Ground-state bootstrap of a Fermi–Pasta–Ulam–Tsingou chain with fixed ends

On the whole of ℝ⁴, with ħ = 1, H = ½(p_x² + p_y² + p_z² + p_w²) + V and
  V = 0.5[x⁴ + (y − x)⁴ + (z − y)⁴ + (w − z)⁴ + w⁴].
Bound the ground energy E₀ on both sides.

Bounds, including derived ones, are rounded outwards (lower ones down, upper ones up). Widths, growth factors and percentages come from the printed numbers, and keep two significant digits.

Expanded, V = x⁴ − 2x³y + 3x²y² − 2xy³ + y⁴ − 2y³z + 3y²z² − 2yz³ + z⁴ − 2z³w + 3z²w² − 2zw³ + w⁴. The ground state is invariant under (x, y, z, w) → (−x, −y, −z, −w) and (x, y, z, w) → (w, z, y, x). The partial derivatives of V are
  V_x = 4x³ − 6x²y + 6xy² − 2y³
  V_y = −2x³ + 6x²y − 6xy² + 4y³ − 6y²z + 6yz² − 2z³
  V_z = −2y³ + 6y²z − 6yz² + 4z³ − 6z²w + 6zw² − 2w³
  V_w = −2z³ + 6z²w − 6zw² + 4w³
Stationarity, ⟨[H, O]⟩ = 0, gives
  O = xp_x: ⟨p_x²⟩ = 4⟨x⁴⟩ − 6⟨x³y⟩ + 6⟨x²y²⟩ − 2⟨xy³⟩
  O = yp_y: ⟨p_y²⟩ = −2⟨x³y⟩ + 6⟨x²y²⟩ − 6⟨xy³⟩ + 4⟨y⁴⟩ − 6⟨y³z⟩ + 6⟨y²z²⟩ − 2⟨yz³⟩
  O = xp_y − yp_x: −2⟨x⁴⟩ + 2⟨x³y⟩ − 2⟨xy³⟩ − 6⟨xy²z⟩ + 6⟨xyz²⟩ − 2⟨xz³⟩ + 2⟨y⁴⟩ = 0
  O = xp_z − zp_x: −4⟨x³z⟩ + 6⟨x²yz⟩ − 2⟨xy³⟩ − 6⟨xyz²⟩ + 4⟨xz³⟩ − 6⟨xz²w⟩ + 6⟨xzw²⟩ − 2⟨xw³⟩ + 2⟨y³z⟩ = 0
  O = yp_w − wp_y: 2⟨x³w⟩ − 6⟨x²yw⟩ + 6⟨xy²w⟩ − 4⟨y³w⟩ + 6⟨y²zw⟩ − 2⟨yz³⟩ − 6⟨yzw²⟩ + 4⟨yw³⟩ + 2⟨z³w⟩ = 0
  O = zp_w − wp_z: 2⟨y³w⟩ − 6⟨y²zw⟩ + 6⟨yz²w⟩ − 2⟨z⁴⟩ + 2⟨z³w⟩ − 2⟨zw³⟩ + 2⟨w⁴⟩ = 0
So E₀ = ⟨ε⟩, with ε = 3x⁴ − 6x³y + 9x²y² − 6xy³ + 3y⁴ − 6y³z + 9y²z² − 6yz³ + 3z⁴ − 6z³w + 9z²w² − 6zw³ + 3w⁴.

Every state has ⟨O†O⟩ ≥ 0, and the ground state also has ⟨O†[H, O]⟩ ≥ 0, as O cannot lower its energy. For O = ∂_x + W, with a polynomial W, these are ⟨P⟩ ≥ 0 and ⟨N⟩ ≥ 0, where
  P = xV_x + W² − W_x, N = ½V_xx − 2WV_x + 0.5|∇W|², and likewise in the other variables.

From below:
  O = ∂_x + 1.4x − 0.4y − 0.1z: P₁ = 4x⁴ − 6x³y + 6x²y² − 2xy³ + 1.96x² − 1.12xy − 0.28xz + 0.16y² + 0.08yz + 0.01z² − 1.4
  O = ∂_y − 0.4x + 1.4y − 0.5z − 0.1w: P₂ = −2x³y + 6x²y² − 6xy³ + 4y⁴ − 6y³z + 6y²z² − 2yz³ + 0.16x² − 1.12xy + 0.4xz + 0.08xw + 1.96y² − 1.4yz − 0.28yw + 0.25z² + 0.1zw + 0.01w² − 1.4
  O = ∂_z − 0.1x − 0.5y + 1.4z − 0.4w: P₃ = −2y³z + 6y²z² − 6yz³ + 4z⁴ − 6z³w + 6z²w² − 2zw³ + 0.01x² + 0.1xy − 0.28xz + 0.08xw + 0.25y² − 1.4yz + 0.4yw + 1.96z² − 1.12zw + 0.16w² − 1.4
  O = ∂_w − 0.1y − 0.4z + 1.4w: P₄ = −2z³w + 6z²w² − 6zw³ + 4w⁴ + 0.01y² + 0.08yz − 0.28yw + 0.16z² − 1.12zw + 1.96w² − 1.4
  ε − 0.5P₁ − 0.5P₂ − 0.5P₃ − 0.5P₄ = x⁴ − 2x³y + 3x²y² − 2xy³ + y⁴ − 2y³z + 3y²z² − 2yz³ + z⁴ − 2z³w + 3z²w² − 2zw³ + w⁴ − 1.065x² + 1.07xy + 0.08xz − 0.08xw − 1.19y² + 1.32yz + 0.08yw − 1.19z² + 1.07zw − 1.065w² + 2.8
This is 2 plus a sum of squares, whose exact Gram matrix has size 11.
Hence E₀ ≥ 2.

From above:
  O = ∂_x + 3x − 0.1y − 0.1z − 0.1w: N₅ = −24x⁴ + 36.8x³y + 0.8x³z + 0.8x³w − 37.2x²y² − 1.2x²yz − 1.2x²yw + 13.2xy³ + 1.2xy²z + 1.2xy²w − 0.4y⁴ − 0.4y³z − 0.4y³w + 6x² − 6xy + 3y² + 4.515
  O = ∂_y − 0.1x + 3.1y − 0.1z − 0.1w: N₆ = −0.4x⁴ + 13.6x³y − 0.4x³z − 0.4x³w − 38.4x²y² + 1.2x²yz + 1.2x²yw + 38xy³ − 2.4xy²z − 1.2xy²w + 1.2xyz² − 0.4xz³ − 24.8y⁴ + 38y³z + 0.8y³w − 38.4y²z² − 1.2y²zw + 13.6yz³ + 1.2yz²w − 0.4z⁴ − 0.4z³w + 3x² − 6xy + 6y² − 6yz + 3z² + 4.82
  O = ∂_z − 0.1x − 0.1y + 3.1z − 0.1w: N₇ = −0.4xy³ + 1.2xy²z − 1.2xyz² + 0.8xz³ − 1.2xz²w + 1.2xzw² − 0.4xw³ − 0.4y⁴ + 13.6y³z − 0.4y³w − 38.4y²z² + 1.2y²zw + 38yz³ − 2.4yz²w + 1.2yzw² − 0.4yw³ − 24.8z⁴ + 38z³w − 38.4z²w² + 13.6zw³ − 0.4w⁴ + 3y² − 6yz + 6z² − 6zw + 3w² + 4.82
  O = ∂_w − 0.1x − 0.1y − 0.1z + 3w: N₈ = −0.4xz³ + 1.2xz²w − 1.2xzw² + 0.8xw³ − 0.4yz³ + 1.2yz²w − 1.2yzw² + 0.8yw³ − 0.4z⁴ + 13.2z³w − 37.2z²w² + 36.8zw³ − 24w⁴ + 3z² − 6zw + 6w² + 4.515
  −ε − 0.17N₅ − 0.17N₆ − 0.17N₇ − 0.17N₈ = 1.148x⁴ − 2.568x³y − 0.068x³z − 0.068x³w + 3.852x²y² − 2.636xy³ − 0.068xw³ + 1.352y⁴ − 2.704y³z + 4.056y²z² − 2.704yz³ − 0.068yw³ + 1.352z⁴ − 2.636z³w + 3.852z²w² − 2.568zw³ + 1.148w⁴ − 1.53x² + 2.04xy − 2.04y² + 2.04yz − 2.04z² + 2.04zw − 1.53w² − 3.1739
This is −4.76 plus a sum of squares, whose exact Gram matrix has size 11.
Hence E₀ ≤ 4.76.

Give weight 1 to x, y, z and w and weight 2 to each momentum. Both conditions, for all O up to a total weight, and stationarity, for products of two such O, form a semidefinite program in the moments. Its least and greatest ⟨H⟩ bound E₀, and its duals are checked exactly. The width between the bounds is relative to the zero-point energy, E₀ − min V ≈ 2.91.

constraints | free moments | lower | upper | width | seconds
⟨V⟩ with position moments only | 25 | 0 | none | — | 0.05
weight 2, without ⟨O†[H, O]⟩ ≥ 0 | 23 | 2.06 | none | — | 0.06
weight 2 (19 operators) | 23 | 2.06 | 4.26 | 0.76 | 0.09
weight 3 (55 operators) | 79 | 2.9023 | 2.992 | 0.031 | 0.8
weight 4 (140 operators) | 209 | 2.909363 | 2.9106 | 4.3×10⁻⁴ | 15

Trial states give E₀ ≤ 3.26 (Hartree product) and E₀ ≤ 2.909418 (15 oscillator states a variable). The bootstrap's upper bound passes the first at weight 3.

With constraints left out at weight 3, each bound's distance from the opposite end of the best interval, [2.909363, 2.909418], grows by the factor in brackets:

restriction | lower | upper
no O above weight 2 mixes variables | 2.55 (×50) | 3.48 (×6.9)
no O above weight 2 mixes three variables | 2.9013 (×1.1) | 2.993 (×1.0)
⟨O†O⟩ only without momenta | 0.98 (×270) | 3.97 (×13)
⟨O†[H, O]⟩ ≥ 0 only to weight 2, stationarity kept | 2.06 (×120) | 4.26 (×16)
⟨O†O⟩ only to weight 2 | 2.06 (×120) | 4.26 (×16)

The same constraints bound other means. The further columns are uncertified.

mean of | certified at weight 3 | a loose optimum at weight 2, without ⟨O†[H, O]⟩ ≥ 0 | Hartree product state
x² | [0.297, 0.316] | 0.43 | 0.25
y² | [0.328, 0.356] | 0.50 | 0.22
xy | [0.109, 0.128] | 0.17 | 0 within 10⁻⁴
yw | [0.054, 0.074] | 0.099 | 0 within 10⁻⁴
x⁴ | [0.258, 0.277] | 0.19 | 0.17
p_x² | [0.952, 0.985] | 0.68 | 1.02

The covariance of x and y is in [0.109, 0.128], so they are correlated. O = 0.73x + y + z + 0.73w − 0.04x³ − 0.06x²y − 0.01x²z − 0.01yw² − 0.06zw² − 0.04w³ has zero mean, ⟨O[H, O]⟩ ≤ 1.4279 and ⟨O²⟩ ≥ 1.6383, so E₁ − E₀ ≤ 0.872 (diagonalization gives 0.829). A Gaussian with variances 0.24, 0.22, 0.22 and 0.24 gives E₀ ≤ 3.277, above the best upper bound by 13% of the zero-point energy.